Charge transfer with four strictly correlated electrons on 9 sites of a simple cubic lattice

A finite lattice model has four electrons, at most one per site. The sites are A (1,0,0), B (1,0,1), C (2,0,1), D (1,1,1), E (2,1,1), F (0,0,2), G (1,0,2), H (1,1,2), J (2,1,2). The softened Coulomb pair energy 200/√(r² + 2) is rounded to w = 115, 100, 89, 82, 76, 71 at squared distances r² = 1, 2, 3, 4, 5, 6. For 0 ≤ x ≤ 0.8 the mean occupations are ρ = A 0.2 + x, B 1 − x, C 0.3, D 0.3, E 0.4, F 0.2, G 0.4, H 0.2 + x, J 1 − x. A plan is a mixture of configurations (lists of occupied sites) with these means, and V(x) is the least mean repulsion of any plan.

The pair energies are
    B   C   D   E   F   G   H   J
A 115 100 100  89  76  82  76  71
B     115 115 100 100 115 100  89
C         100 115  76 100  89 100
D             115  89 100 115 100
E                  71  89 100 115
F                     115 100  76
G                         115 100
H                             115

Lower bounds. For a potential u on the sites, let c be the least of repulsion minus summed u over the 126 configurations. Averaging over a plan gives V(x) ≥ c + Σ u_i ρ_i(x), a line of slope u_A + u_H − u_B − u_J. Each u below is optimal at the stated x, and a configuration that attains c is in brackets.
1. At x = 0, u = (16, 82, 57, 63, 52, 0, 57, 51, 42) has c = 572 − 197 = 375 (ABGJ) and Σuρ = 217 − 57x, so V ≥ 592 − 57x.
2. At x = 0.8, u = (11, 65, 31, 63, 26, 0, 39, 52, 15) has c = 566 − 143 = 423 (ABHJ) and Σuρ = 146.8 − 17x, so V ≥ 569.8 − 17x.
3. Lines 1 and 2 cross at x ≈ 0.56, where u = (13, 72.5, 44.5, 57.5, 35, 0, 43.5, 41.5, 21) has c = 580 − 162 = 418 (ABEH) and Σuρ = 166.4 − 39x, so V ≥ 584.4 − 39x.
4. Lines 1 and 3 cross at x ≈ 0.42, where u = (14, 78, 51, 63, 46, 0, 49, 47, 32) has c = 580 − 185 = 395 (ABEH) and Σuρ = 194.4 − 49x, so V ≥ 589.4 − 49x.
5. Lines 2 and 3 cross at x ≈ 0.66, where u = (16, 70, 45, 63, 38, 0, 41, 47, 24) has c = 580 − 171 = 409 (ABEH) and Σuρ = 170.6 − 31x, so V ≥ 579.6 − 31x.
6. Lines 1 and 4 cross at x ≈ 0.33, where u = (12, 78, 51, 63, 46, 0, 51, 49, 34) has c = 566 − 173 = 393 (ABHJ) and Σuρ = 197.2 − 51x, so V ≥ 590.2 − 51x.

Upper bounds. At both ends, and wherever the highest line changes, a plan attains it:
x = 0: 0.3 BEGJ + 0.2 ABHJ + 0.2 BCDJ + 0.1 BCFJ + 0.1 BDGJ + 0.1 BEFJ costs 0.3·608 + 0.2·566 + 0.2·619 + 0.1·556 + 0.1·619 + 0.1·551 = 592.
Lines 1 and 6, x = 1.8/6 = 0.3: 0.3 AEGH + 0.2 ABHJ + 0.2 BCDJ + 0.1 BCFJ + 0.1 BDGJ + 0.1 BEFJ costs 0.3·551 + 0.2·566 + 0.2·619 + 0.1·556 + 0.1·619 + 0.1·551 = 574.9.
Lines 6 and 4, x = 0.8/2 = 0.4: 0.3 AEGH + 0.2 ABHJ + 0.1 ADGJ + 0.1 BCDH + 0.1 BCDJ + 0.1 BCFJ + 0.1 BEFJ costs 0.3·551 + 0.2·566 + 0.1·553 + 0.1·634 + 0.1·619 + 0.1·556 + 0.1·551 = 569.8.
Lines 4 and 3, x = 5/10 = 0.5: 0.3 AEGH + 0.2 ABHJ + 0.1 ABEH + 0.1 ADGJ + 0.1 BCDH + 0.1 BCFJ + 0.1 CDFJ costs 0.3·551 + 0.2·566 + 0.1·580 + 0.1·553 + 0.1·634 + 0.1·556 + 0.1·541 = 564.9.
Lines 3 and 5, x = 4.8/8 = 0.6: 0.3 AEGH + 0.2 ABHJ + 0.1 ABEH + 0.1 ACFH + 0.1 ADGJ + 0.1 BCDH + 0.1 CDFJ costs 0.3·551 + 0.2·566 + 0.1·580 + 0.1·517 + 0.1·553 + 0.1·634 + 0.1·541 = 561.
Lines 5 and 2, x = 9.8/14 = 0.7: 0.4 AEGH + 0.2 ABHJ + 0.1 ACDH + 0.1 ACFH + 0.1 ADFJ + 0.1 BCDH costs 0.4·551 + 0.2·566 + 0.1·580 + 0.1·517 + 0.1·512 + 0.1·634 = 557.9.
x = 0.8: 0.3 AEGH + 0.2 ABHJ + 0.2 ACDH + 0.1 ACFH + 0.1 ADGH + 0.1 AEFH costs 0.3·551 + 0.2·566 + 0.2·580 + 0.1·517 + 0.1·588 + 0.1·512 = 556.2.
Mixing neighbouring plans attains it in between, so V is exact throughout. Its greatest sag below its end-to-end chord is 4.73, and relative to that the largest gap was 51% with 2 lines, 16% with 3, 11% with 4 and 3.2% with 5.

At a kink two potentials are optimal, so their difference stops a combination of counts n from fluctuating:
x | slope | in every optimal plan
0.3 | −57 → −51 | 3n(DF) + 2n(H) + n(AB) − n(J) = 3, and also n(DFH) = 1
0.4 | −51 → −49 | n(A) − n(GHJ) = −1
0.5 | −49 → −39 | 11n(F) + 9n(A) − 2n(C) − 11n(EJ) = −2, and also n(AC) = 1
0.6 | −39 → −31 | 5n(DH) − 5n(C) − 6n(F) − 11n(BG) = −6, and also n(BFG) = 1
0.7 | −31 → −17 | 10n(H) + 5n(DF) + 3n(G) − 4n(J) − 7n(E) − 9n(C) = 6, and also n(CEJ) = 1
For any bias b between −31 and −17, V(x) − bx is least at x = 0.7.